Choosing N-representability conditions beyond P, Q and G: 8 electrons in 7 orbitals of the formamidinium ion with its N1–C–N3–H7 dihedral at 130°

The formamidinium ion (CH₅N₂⁺, SMILES NC=[NH2+], with its heavy atoms numbered from the left), turned about its C–N3 bond so that the dihedral N1–C–N3–H7 is 130° (from 180°). Bond lengths in Å: N1–C, C–N3 1.30; N1–H5 1.01. We keep 8 electrons in 7 localized RHF/cc-pVDZ orbitals, and freeze the other 16. Filled in the mean field: 1 = σ(C–N3), 2 = σ(N1–H5), 3 = π(N1–C), 4 = p(N3). Empty: 5 = π*(N1–C), 6 = σ*(N1–H5), 7 = σ*(C–N3).

H = Σ h_pq E_pq + ½ Σ (pq|rs)(E_pq E_rs − δ_qr E_ps), where E_pq = a_p†a_q + b_p†b_q, and a and b annihilate up and down electrons. Our bounds are for this finite model, defined by these rounded integrals, with h_pq = h_qp, (pq|rs) = (qp|rs) = (rs|pq) and all others zero. Repulsion integrals under 10 were replaced by their mean field. All energies are in millihartree.
h11 = −4310, h22 = −3743, h33 = −3456, h44 = −3302, h55 = −3148, h66 = −2575, h77 = −2979, h12 = 41, h13 = −3, h14 = 25, h16 = −34, h17 = 64, h23 = −1, h24 = −10, h26 = −401, h27 = 5, h34 = −56, h35 = −43, h45 = 27, h46 = 19, h57 = 7, h67 = 42
(11|11) = 828, (11|22) = 237, (11|33) = 323, (11|44) = 578, (11|55) = 489, (11|66) = 223, (11|77) = 732, (22|22) = 788, (22|33) = 515, (22|44) = 200, (22|55) = 359, (22|66) = 681, (22|77) = 256, (33|33) = 566, (33|44) = 259, (33|55) = 440, (33|66) = 458, (33|77) = 339, (44|44) = 603, (44|55) = 380, (44|66) = 189, (44|77) = 548, (55|55) = 524, (55|66) = 325, (55|77) = 503, (66|66) = 667, (66|77) = 238, (77|77) = 709
(14|14) = 62, (15|15) = 23, (17|17) = 165, (23|23) = 39, (25|25) = 15, (26|26) = 163, (35|35) = 105, (36|36) = 18, (45|45) = 52, (47|47) = 29, (57|57) = 35
(11|16) = 24, (11|17) = −45, (11|26) = 36, (11|27) = −21, (11|34) = 18, (11|35) = −88, (11|45) = 23, (11|46) = −12, (11|67) = −16, (22|16) = −11, (22|17) = 34, (22|26) = 63, (22|27) = 40, (22|34) = −18, (22|35) = 125, (22|45) = −40, (22|46) = 10, (22|67) = 22, (33|14) = −11, (33|17) = 51, (33|26) = 117, (33|27) = 14, (33|35) = 90, (33|45) = −49, (33|67) = 15, (44|16) = 16, (44|17) = −107, (44|26) = 27, (44|27) = −15, (44|35) = −54, (44|45) = 84, (44|46) = −15, (44|67) = −15, (55|17) = 65, (55|26) = 70, (55|34) = 18, (55|35) = −44, (55|45) = −44, (66|16) = −12, (66|17) = 29, (66|27) = 31, (66|34) = −15, (66|35) = 106, (66|45) = −34, (66|46) = 10, (66|67) = 17, (77|16) = 19, (77|17) = −28, (77|26) = 39, (77|27) = −19, (77|34) = 17, (77|35) = −88, (77|45) = 18, (77|46) = −11, (77|67) = −14
(13|57) = −11, (14|47) = −25, (14|57) = −29, (15|47) = −16, (15|57) = 20, (17|34) = 16, (17|35) = −20, (17|45) = −70, (23|25) = 23, (23|36) = 21, (23|56) = 15, (25|36) = 13, (25|56) = 10, (26|35) = 45, (26|67) = 13, (27|35) = 15, (34|35) = −21, (34|45) = −10, (35|67) = 10, (36|56) = 11, (37|57) = −13

How cheaply can we bound the energy E of the lowest singlet to within 0.7? The variational 2-RDM (two-electron reduced density matrix) lower bound, or bootstrap, is a semidefinite program. Its unknowns are the one- and two-body moments (expectation values), and it minimizes ⟨H⟩ under conditions that the true state meets. The moments that it finds, the minimizer, need not be those of any state. They can be taken real, and averaged over spin rotations. We start with the sum rules ⟨N⟩ = 8, ⟨E_pq N⟩ = 8⟨E_pq⟩ and ⟨S²⟩ = 0, and with ⟨O†O⟩ ≥ 0 for every O that removes two electrons (the P condition), adds two (Q) or moves one (G). At each step we try further conditions, going on to larger ones, up to a limit, if none gains much. We shortlist them by their results, and from that list keep the cheapest that meets the target, or else the cheapest that gains at least half as much as the best.

For orbital 1, say, α1 = a1†a1, β1 = b1†b1, α1′ = 1 − α1, n1 = E11, m1 = 2 − n1, S1 is its spin, and z1, s1 and d1 project on zero, single and double occupation. A configuration lists the number of electrons in each orbital. The upper bound comes from a trial state, here the lowest singlet eigenvector, at −18642.54. Its main configurations, with their weights rounded down, are 2222000 96.5%, 2202200 1.0%, 2022020 0.66%, 1221101 0.44%, 0222002 0.34%, 2220200 0.26%. Numbers are computed in floating point unless they are called proved. Proved bounds are rounded outwards. Unproved energies and gains can be off by 1 in their last digit, as we round them so that they add up. Working uses the printed numbers, an expectation value given without working uses the unrounded moments, and a 0 may be a small number rounded.

Step 1. P, Q and G give −18648.04, which leaves a gap of 5.50. We show a few of the moments, rounded, in units of 10⁻⁴. We mostly pick ones that differ a lot from the trial state's, or that a test below depends on.
moment | meaning | trial state | minimizer
d6 | σ*(N1–H5) doubly occupied | 69 | 82
m2n6 | holes in σ(N1–H5) times electrons in σ*(N1–H5) | 295 | 334
n5n6 | electrons in π*(N1–C) times electrons in σ*(N1–H5) | 29 | 256
n6n7 | electrons in σ*(N1–H5) times electrons in σ*(C–N3) | 2 | 158
S5·S6 | spin correlation of π*(N1–C) and σ*(N1–H5) | −11 | −38
E71² | a pair from σ(C–N3) to σ*(C–N3) | −1176 | −1297
E72E53 | electrons from σ(N1–H5) to σ*(C–N3) and from π(N1–C) to π*(N1–C) | −238 | −1033
Against the trial state, the minimizer changes the terms of H that move no electrons by +6.7. Among the others, it saves most on moving two electrons from σ(N1–H5) and π(N1–C) to π*(N1–C) and σ*(C–N3) (−2.4), then a pair from σ(C–N3) to σ*(C–N3) (−2.0), then a pair from π(N1–C) to π*(N1–C) (−1.8).
With K = n5 + n6 + n7 electrons excited, ⟨K(K − 1)⟩/⟨K⟩ would be 1 for double excitations alone. It is 0.99 in the trial state and 2.00 in the minimizer, whose excitations come in larger bunches.

To find the numbered tests, we scan thousands of simple inequalities at the minimizer, and pick a few that it breaks, favouring short ones with a large estimated gain. For contrast, we sometimes add one that it meets.

(1) An odd number of electrons in σ(N1–H5), π*(N1–C) and σ*(N1–H5) leaves a net spin. With Y = m2 + n5 − n6 − 1 and T = S2 − S5 − S6, Y + 2Tz is odd, so its square is at least 1, and averaging over rotations gives 3Y² + 4T² ≥ 3.
⟨Y²⟩ = ⟨1 − m2 − n5 + 3 n6 + 2 z2 + 2 d5 + 2 d6 + 2 m2n5 − 2 m2n6 − 2 n5n6⟩ = 10000 − 175 − 478 + 3(198) + 2(79) + 2(176) + 2(82) + 2(161) − 2(334) − 2(256) = 9757
⟨T²⟩ = ⟨¾ s2 + ¾ s5 + ¾ s6 − 2 S2·S5 − 2 S2·S6 + 2 S5·S6⟩ = ¾(17) + ¾(125) + ¾(34) − 2(14) − 2(−11) + 2(−38) = 50
⟨3Y² + 4T² − 3⟩ = 3(9757) + 4(50) − 30000 = −529, which is impossible. The trial state gives 146. Mixing in 529/675 ≈ 78% of the trial state would repair it, so alone it can close at most that much of the gap.

(2) Let T = S2 + S5 + S6, the spin of σ(N1–H5), π*(N1–C) and σ*(N1–H5), and X = s5 − s2 − s6. If just 5 is singly occupied, X = 1 and a spin is left over, so T² ≥ ¾. Otherwise X ≤ 0. So T² ≥ ¾X.
⟨T² − ¾X⟩ = ⟨(3/2) s2 + (3/2) s6 + 2 S2·S5 + 2 S2·S6 + 2 S5·S6⟩ = (3/2)(17) + (3/2)(34) + 2(14) + 2(−11) + 2(−38) = 6.5, so it holds. The trial state gives 38.

(3) W = S5·S6 − S3·S6 vanishes unless σ*(N1–H5) has an unpaired electron. If only orbital 5 has one too, W ≥ −¾, and if only 3 has, W ≥ −¼. If both have, W is 0 in the quartet and ±½√3 in the doublets. So, rounding down, W ≥ −⅞ s6.
⟨⅞ s6 + S5·S6 − S3·S6⟩ = ⅞(34) + (−38) − 23 ≈ −31, which is impossible. The trial state gives 3.9.

Erdahl's T1 condition is ⟨O†O + OO†⟩ ≥ 0 for any sum O of products of three annihilators. The three-body terms cancel. T2 is like T1, but for products of a creator followed by two annihilators. T2′ extends T2 by letting each of its two squares add its own single annihilators, on any of the same orbitals, to O. Braces limit O to some orbitals. Three sets in braces give the orbitals for each of O's three factors. Doublet or quartet limits O to that spin.
A condition's cost is its number of Lagrange multipliers: one for an equation or inequality, and r(r + 1)/2 for each spin block with r rows, which makes 3724 for P, Q and G. Its least eigenvalue is that of its matrix at the current minimizer, in the moments' units, with a row for each distinct product of operators. Its gain is the rise in the bound when we add it and solve again.
To search for good orbitals for a type of condition, we estimate the gains of many choices, solve with up to three of the most promising, and list the best. Other candidates may just take the orbitals of a numbered test. In all we solve with 15 conditions, and list 9.
condition | cost | least eigenvalue | gain
(3) alone | 1 | – | 0.22
(2) alone | 1 | – | 0.00
(1) alone | 1 | – | 0.35
T2 on {5,6}†{6}{2,3} | 46 | −30 | 0.71
T1 on {6}{2,4}{1,2,3} | 81 | −36 | 0.87
T2′ on {3,6} | 81 | −26 | 0.14
(3) for every choice of orbitals | 210 | – | 0.36
(1) for every choice of orbitals | 210 | – | 0.39
quartet T1 on {1,2,3,4,5,7} | 210 | −13 | 1.18
We keep T2 on {5,6}†{6}{2,3}, and the gap falls to 4.79.

Step 2.
moment | meaning | trial state | minimizer
d7 | σ*(C–N3) doubly occupied | 38 | 50
m1n6 | holes in σ(C–N3) times electrons in σ*(N1–H5) | 2 | 173
m4n7 | holes in p(N3) times electrons in σ*(C–N3) | 58 | 103
n6n7 | electrons in σ*(N1–H5) times electrons in σ*(C–N3) | 2 | 169
E72E53 | electrons from σ(N1–H5) to σ*(C–N3) and from π(N1–C) to π*(N1–C) | −238 | −1004
⟨K(K − 1)⟩/⟨K⟩ is 1.82, against 0.99 in the trial state.

(4) The spin of p(N3) can couple to σ*(C–N3) only while that holds one electron, and S4·S7 is −¾ in a singlet and ¼ in a triplet. So S4·S7 ≤ ¼ s7.
⟨¼ s7 − S4·S7⟩ = ¼(38) − 15 = −5.5, which is impossible. The trial state gives 3.5.

(5) This tests the spins and occupations of σ(C–N3), p(N3) and σ*(C–N3) with the T1 operators u = a1a4b7 and v = b1a4a7, writing (u,v) for ⟨u†v + vu†⟩.
(u,u) = ⟨α1α4β7 + α1′α4′β7′⟩ = ⟨½ n7 + ¼ m1m4 − ¼ m1n7 − ¼ m4n7 + ⅓ S1·S4 − ⅓ S1·S7 − ⅓ S4·S7⟩ = ½(139) + ¼(58) − ¼(227) − ¼(103) + ⅓(−22) − ⅓(−31) − ⅓(15) = −0.5, which is already impossible
(v,v) = ⟨β1α4α7 + β1′α4′α7′⟩ = ⟨½ n7 + ¼ m1m4 − ¼ m1n7 − ¼ m4n7 − ⅓ S1·S4 − ⅓ S1·S7 + ⅓ S4·S7⟩ = ½(139) + ¼(58) − ¼(227) − ¼(103) − ⅓(−22) − ⅓(−31) + ⅓(15) ≈ 24.2
(u,v) = ⟨−a1†b7†b1a7⟩ = ⟨⅔ S1·S7⟩ = ⅔(−31) ≈ −20.7
For O = 3u + 2v, (O,O) = 9(−0.5) + 4(24.2) + 12(−20.7) ≈ −156, which is impossible. The trial state gives 13.8.

(6) W = S1·S7 − S4·S7 vanishes unless σ*(C–N3) has an unpaired electron. If only orbital 1 has one too, W ≥ −¾, and if only 4 has, W ≥ −¼. If both have, W is 0 in the quartet and ±½√3 in the doublets. So, rounding down, W ≥ −⅞ s7.
⟨⅞ s7 + S1·S7 − S4·S7⟩ = ⅞(38) + (−31) − 15 = −12.75, which is impossible. The trial state gives 2.7.

We can ask that a few orbitals have a positive reduced density matrix, with only the electron numbers and spins that the other orbitals can complete. Its higher moments are new unknowns, shared with any other condition on those orbitals. A density matrix has a row for each allowed state. Higher moments are chosen to make the least eigenvalue as large as possible, even where kept conditions share them.
We solve with 14 conditions, and list 9.
condition | cost | least eigenvalue | gain
(5) alone | 1 | – | 0.63
(4) for every choice of orbitals | 42 | – | 0.07
T2′ on {1,5} | 81 | −12 | 0.03
T2 on {3,5}†{1}{2,6,7} | 99 | −23 | 0.66
density matrix of {1,4,7} | 105 | −0.92 | 1.03
quartet T1 on {1,2,3,4,5,7} | 210 | −13 | 1.17
(5) for every choice of orbitals | 210 | – | 0.85
(6) for every choice of orbitals | 210 | – | 0.15
T1 on {1,2}{6,7}{3,4,6} | 308 | −21 | 1.36
We keep the density matrix of {1,4,7}, and the gap falls to 3.76.

Step 3.
moment | meaning | trial state | minimizer
m1n5 | holes in σ(C–N3) times electrons in π*(N1–C) | 59 | 115
m1n7 | holes in σ(C–N3) times electrons in σ*(C–N3) | 190 | 217
m2n7 | holes in σ(N1–H5) times electrons in σ*(C–N3) | 4 | 136
n6n7 | electrons in σ*(N1–H5) times electrons in σ*(C–N3) | 2 | 156
E72E53 | electrons from σ(N1–H5) to σ*(C–N3) and from π(N1–C) to π*(N1–C) | −238 | −1054
⟨K(K − 1)⟩/⟨K⟩ is 1.71, against 0.99 in the trial state.

(7) An odd number of electrons in σ(C–N3), π*(N1–C) and σ*(C–N3) leaves a net spin. With Y = m1 − n5 − n7 + 1 and T = S1 − S5 + S7, Y + 2Tz is odd, so 3Y² + 4T² ≥ 3.
⟨Y²⟩ = ⟨1 + 3 m1 − n5 − n7 + 2 z1 + 2 d5 + 2 d7 − 2 m1n5 − 2 m1n7 + 2 n5n7⟩ = 10000 + 3(135) − 452 − 140 + 2(43) + 2(178) + 2(46) − 2(115) − 2(217) + 2(84) = 9851
⟨T²⟩ = ⟨¾ s1 + ¾ s5 + ¾ s7 − 2 S1·S5 + 2 S1·S7 − 2 S5·S7⟩ = ¾(49) + ¾(96) + ¾(49) − 2(20) + 2(−33) − 2(−12) = 63.5
⟨3Y² + 4T² − 3⟩ = 3(9851) + 4(63.5) − 30000 = −193, which is impossible. The trial state gives 81. So alone it can close at most 193/274 ≈ 70% of the gap.

We solve with 24 conditions, and list 10.
condition | cost | least eigenvalue | gain
(7) alone | 1 | – | 0.08
T1 on {2}{1,3}{6,7} | 46 | −21 | 0.43
T2 on {3}†{1,2}{6,7} | 46 | −14 | 0.18
quartet T1 on {2,3,5,6,7} | 55 | −15 | 0.50
(7) for every choice of orbitals | 105 | – | 0.14
density matrix of {2,6,7} | 105 | −2.7 | 0.68
T1 on {2,3,6,7} | 220 | −21 | 0.55
T1 on {1,2}{6,7}{3,4,6} | 308 | −22 | 0.71
T2′ on {1,2,3}†{5,6}{6,7} | 606 | −18 | 0.63
T2 on {3,4,5}†{2,7}{1,2,6} | 681 | −22 | 0.83
We keep T1 on {2}{1,3}{6,7}, and the gap falls to 3.33.

Step 4.
moment | meaning | trial state | minimizer
m1n5 | holes in σ(C–N3) times electrons in π*(N1–C) | 59 | 107
m1n6 | holes in σ(C–N3) times electrons in σ*(N1–H5) | 2 | 170
n6n7 | electrons in σ*(N1–H5) times electrons in σ*(C–N3) | 2 | 153
S1·S5 | spin correlation of σ(C–N3) and π*(N1–C) | 10 | 19
E72E53 | electrons from σ(N1–H5) to σ*(C–N3) and from π(N1–C) to π*(N1–C) | −238 | −998
Against the trial state, the minimizer changes the terms of H that move no electrons by +5.9. Among the others, it saves most on moving two electrons from σ(N1–H5) and π(N1–C) to π*(N1–C) and σ*(C–N3) (−2.3), then a pair from σ(N1–H5) to σ*(N1–H5) (−1.3), then a pair from σ(C–N3) to σ*(C–N3) (−1.2).
⟨K(K − 1)⟩/⟨K⟩ is 1.77, against 0.99 in the trial state.

(8) This tests the spins and occupations of σ(C–N3), π*(N1–C) and σ*(C–N3) with the T1 operators u = a1b5a7, v = b1a5a7 and w = a1a5b7.
(u,u) = ⟨α1β5α7 + α1′β5′α7′⟩ = ⟨½ m1 − ¼ m1n5 − ¼ m1n7 + ¼ n5n7 − ⅓ S1·S5 + ⅓ S1·S7 − ⅓ S5·S7⟩ = −5, which is already impossible
(v,v) = ⟨β1α5α7 + β1′α5′α7′⟩ = ⟨½ m1 − ¼ m1n5 − ¼ m1n7 + ¼ n5n7 − ⅓ S1·S5 − ⅓ S1·S7 + ⅓ S5·S7⟩ = 9
(w,w) = ⟨α1α5β7 + α1′α5′β7′⟩ = ⟨½ m1 − ¼ m1n5 − ¼ m1n7 + ¼ n5n7 + ⅓ S1·S5 − ⅓ S1·S7 − ⅓ S5·S7⟩ = 30
(u,v) = ⟨−a1†b5†b1a5⟩ = ⟨⅔ S1·S5⟩ = 13
(u,w) = ⟨−a5†b7†b5a7⟩ = ⟨⅔ S5·S7⟩ = −8
(v,w) = ⟨−a1†b7†b1a7⟩ = ⟨⅔ S1·S7⟩ = −22
For O = 3u − 2v − w, (O,O) = 9(−5) + 4(9) + 30 − 12(13) − 6(−8) + 4(−22) = −175, which is impossible. The trial state gives 17.3.

(9) The spin of π*(N1–C) can couple to σ(C–N3) only while that holds one electron. So S1·S5 ≤ ¼ s1.
⟨¼ s1 − S1·S5⟩ = ¼(50) − 19 = −6.5, which is impossible. The trial state gives 2.9. So alone it can close at most 6.5/9.4 ≈ 69% of the gap.

We solve with 30 conditions, and list 12. From a long list like this one we also drop some at random, but never the best of all.
condition | cost | least eigenvalue | gain
(9) alone | 1 | – | 0.03
T1 on {1}{5}{7} | 4 | −14 | 0.07
(8) for every choice of orbitals | 210 | – | 0.08
T1 on {2,3,6,7} | 220 | −13 | 0.22
T2′ on {2,6,7} | 606 | −33 | 0.34
quartet T1 | 630 | −12 | 0.79
T2 on {3,4,5}†{2,7}{1,2,6} | 681 | −19 | 0.55
T1 on {2,3,5,6,7} | 875 | −14 | 0.80
quartet T2 on {1,2,5,7}†{1,3,5,6,7}{2,3,5,6,7} | 1830 | −23 | 0.89
T2′ on {2,3,5,7}†{2,7}{2,5,6,7} | 1921 | −19 | 0.74
T1 on {2,3,4,5,6,7} | 2695 | −17 | 1.28
T2′ on {2,3,5,6} | 2928 | −21 | 0.85
We keep quartet T1, and the gap falls to 2.54.

Step 5.
moment | meaning | trial state | minimizer
m1n6 | holes in σ(C–N3) times electrons in σ*(N1–H5) | 2 | 123
m2n6 | holes in σ(N1–H5) times electrons in σ*(N1–H5) | 295 | 326
m2n7 | holes in σ(N1–H5) times electrons in σ*(C–N3) | 4 | 121
n6n7 | electrons in σ*(N1–H5) times electrons in σ*(C–N3) | 2 | 131
E72E53 | electrons from σ(N1–H5) to σ*(C–N3) and from π(N1–C) to π*(N1–C) | −238 | −677
⟨K(K − 1)⟩/⟨K⟩ is 1.67, against 0.99 in the trial state.

(10) This tests the amplitude for moving an electron from σ*(N1–H5) to σ*(C–N3) with the T1 operators u = a2a6b6, v = a2b6a7, w = a2a5b5 and x = b2a6a7.
(u,u) = ⟨α2α6β6 + α2′α6′β6′⟩ = ⟨½ m2 + d6 − ½ m2n6⟩ = −1, which is already impossible
(v,v) = ⟨α2β6α7 + α2′β6′α7′⟩ = ⟨½ m2 − ¼ m2n6 − ¼ m2n7 + ¼ n6n7 − ⅓ S2·S6 + ⅓ S2·S7 − ⅓ S6·S7⟩ = 6
(w,w) = ⟨α2α5β5 + α2′α5′β5′⟩ = ⟨½ m2 + d5 − ½ m2n5⟩ = 200
(x,x) = ⟨β2α6α7 + β2′α6′α7′⟩ = ⟨½ m2 − ¼ m2n6 − ¼ m2n7 + ¼ n6n7 − ⅓ S2·S6 − ⅓ S2·S7 + ⅓ S6·S7⟩ = 12
(u,v) = ⟨a7†a6α2′ − a7†a6β6⟩ = ⟨−½ n6E76 + ⅙ E76m2 + ⅙ E72E26⟩ = 8
(u,w) = ⟨a6†b6†b5a5⟩ = ⟨½ E65²⟩ = 24
(u,x) = ⟨−a7†b2†b6a2⟩ = ⟨⅙ E76m2 − ⅓ E72E26⟩ = −6
(v,w) = ⟨−a7†b6†b5a5⟩ = ⟨−½ E65E75⟩ = 4
(v,x) = ⟨−a2†b6†b2a6⟩ = ⟨⅔ S2·S6⟩ = −6
(w,x) = 0
For O = 10u − 5v − w + x, (O,O) = 100(−1) + 25(6) + 200 + 12 − 100(8) − 20(24) + 20(−6) + 10(4) − 10(−6) − 2(0) = −1038, which is impossible. The trial state gives 155.

Three-positivity is ⟨O†O⟩ ≥ 0 for every O with terms of degree one and three, with the three-body moments as new unknowns.
We solve with 13 conditions, and list 8.
condition | cost | least eigenvalue | gain
T1 on {2}{5,6}{5,6,7} | 42 | −9.2 | 0.10
T1 on {2,5,6,7} | 220 | −9.3 | 0.15
T1 on {2,3,5,6,7} | 875 | −11 | 0.51
three-positivity on {2,6,7} | 1094 | −15 | 0.36
density matrices of {1,4,5,7} and {2,3,5,6} | 1804 | −0.44 | 1.32
three-positivity on {2,3,5,6} | 5732 | −19 | 0.96
all of T1 | 6958 | −18 | 1.53
T2′ on {1,2,3,4,5,6}†{3,5,6}{2,5,6,7} | 10530 | −27 | 1.52
We keep the density matrices of {1,4,5,7} and {2,3,5,6}, and the gap falls to 1.22.

Step 6.
moment | meaning | trial state | minimizer
m2n6 | holes in σ(N1–H5) times electrons in σ*(N1–H5) | 295 | 306
m2n7 | holes in σ(N1–H5) times electrons in σ*(C–N3) | 4 | 86
n6n7 | electrons in σ*(N1–H5) times electrons in σ*(C–N3) | 2 | 95
E71² | a pair from σ(C–N3) to σ*(C–N3) | −1176 | −1212
E72E53 | electrons from σ(N1–H5) to σ*(C–N3) and from π(N1–C) to π*(N1–C) | −238 | −467
⟨K(K − 1)⟩/⟨K⟩ is 1.31, against 0.99 in the trial state.

(11) This tests the amplitude for moving two electrons from σ(N1–H5) and σ*(N1–H5) to σ(C–N3) and σ*(C–N3) with the T1 operators u = a2a6b6, v = a1a7b7, w = a2b6a7 and x = b1a2a6.
(u,u) = ⟨α2α6β6 + α2′α6′β6′⟩ = ⟨½ m2 + d6 − ½ m2n6⟩ = 2
(v,v) = ⟨α1α7β7 + α1′α7′β7′⟩ = ⟨½ m1 + d7 − ½ m1n7⟩ = 4
(w,w) = ⟨α2β6α7 + α2′β6′α7′⟩ = ⟨½ m2 − ¼ m2n6 − ¼ m2n7 + ¼ n6n7 − ⅓ S2·S6 + ⅓ S2·S7 − ⅓ S6·S7⟩ = 10
(x,x) = ⟨β1α2α6 + β1′α2′α6′⟩ = ⟨½ n6 + ¼ m1m2 − ¼ m1n6 − ¼ m2n6 − ⅓ S1·S2 − ⅓ S1·S6 + ⅓ S2·S6⟩ = 3
(u,v) = 0
(u,w) = ⟨a7†a6α2′ − a7†a6β6⟩ = ⟨−½ n6E76 + ⅙ E76m2 + ⅙ E72E26⟩ = 6
(u,x) = ⟨−b6†b1α2′ + b6†b1α6⟩ = ⟨½ E61n6 − ⅓ E61m2 + ⅙ E62E21⟩ = 5
(v,w) = ⟨−a1†b7†b6a2⟩ = ⟨−⅓ E12E76 − ⅙ E72E16⟩ = 10
(v,x) = 0
(w,x) = ⟨−a7†b6†b1a6⟩ = ⟨−⅙ E71n6 − ⅓ E61E76⟩ = 1
For O = 3u + 2v − 2w − x, (O,O) = 9(2) + 4(4) + 4(10) + 3 + 12(0) − 12(6) − 6(5) − 8(10) − 4(0) + 4(1) = −101, which is impossible. The trial state gives 46.

We solve with 5 conditions, and list 3.
condition | cost | least eigenvalue | gain
density matrix of {1,2,6,7} | 902 | −0.57 | 0.48
three-positivity on {2,6,7} | 1094 | −6.8 | 0.19
all of T1 | 6958 | −17 | 0.49
We keep the density matrix of {1,2,6,7}, and the gap falls to 0.74.

Step 7.
moment | meaning | trial state | minimizer
m1n6 | holes in σ(C–N3) times electrons in σ*(N1–H5) | 2 | 25
m2n7 | holes in σ(N1–H5) times electrons in σ*(C–N3) | 4 | 27
n6n7 | electrons in σ*(N1–H5) times electrons in σ*(C–N3) | 2 | 31
E71E54 | electrons from σ(C–N3) to σ*(C–N3) and from p(N3) to π*(N1–C) | 1264 | 1291
E72E53 | electrons from σ(N1–H5) to σ*(C–N3) and from π(N1–C) to π*(N1–C) | −238 | −351
Against the trial state, the minimizer changes the terms of H that move no electrons by +1.92. Among the others, it saves most on moving two electrons from σ(C–N3) and p(N3) to π*(N1–C) and σ*(C–N3) (−0.38), then two electrons from σ(N1–H5) and π(N1–C) to π*(N1–C) and σ*(C–N3) (−0.34), then a pair from σ(C–N3) to σ*(C–N3) (−0.27).

We solve with 4 conditions, and list 2.
condition | cost | least eigenvalue | gain
T2′ on {1,2,4,7} | 2928 | −0.77 | 0.01
all of T1 | 6958 | −5.2 | 0.21
We keep all of T1, and the gap falls to 0.53.

These seven additions cost 10491, and meet the target. Leaving out each addition in turn would lose 0.00, 0.00, 0.00, 0.00, 0.28, 0.20 and 0.21. So quartet T1, the costliest that the target can spare, could now be dropped, which would save 630 and leave a gap of 0.53. For comparison, P, Q and G would leave 1.05 with all of T1 at a cost of 6958, or 0.08 with all of T2′ at a cost of 74781.

For the conditions that we kept, the Lagrange multipliers write H as a constant plus terms with nonnegative expectation values (a sum-of-squares certificate, too long to print). Rounding them and the trial state, checking in exact arithmetic and rounding the result outwards proves −18643.08 ≤ E ≤ −18642.53.
Evaluating the certificate in the trial state shows where the remaining gap is, rounded so as to add up: 0.02 in Q, 0.26 in G, 0.02 in quartet T1, 0.06 in the density matrices of {1,4,5,7} and {2,3,5,6}, 0.04 in the density matrix of {1,2,6,7} and 0.13 in all of T1. The other conditions have under 0.01 each.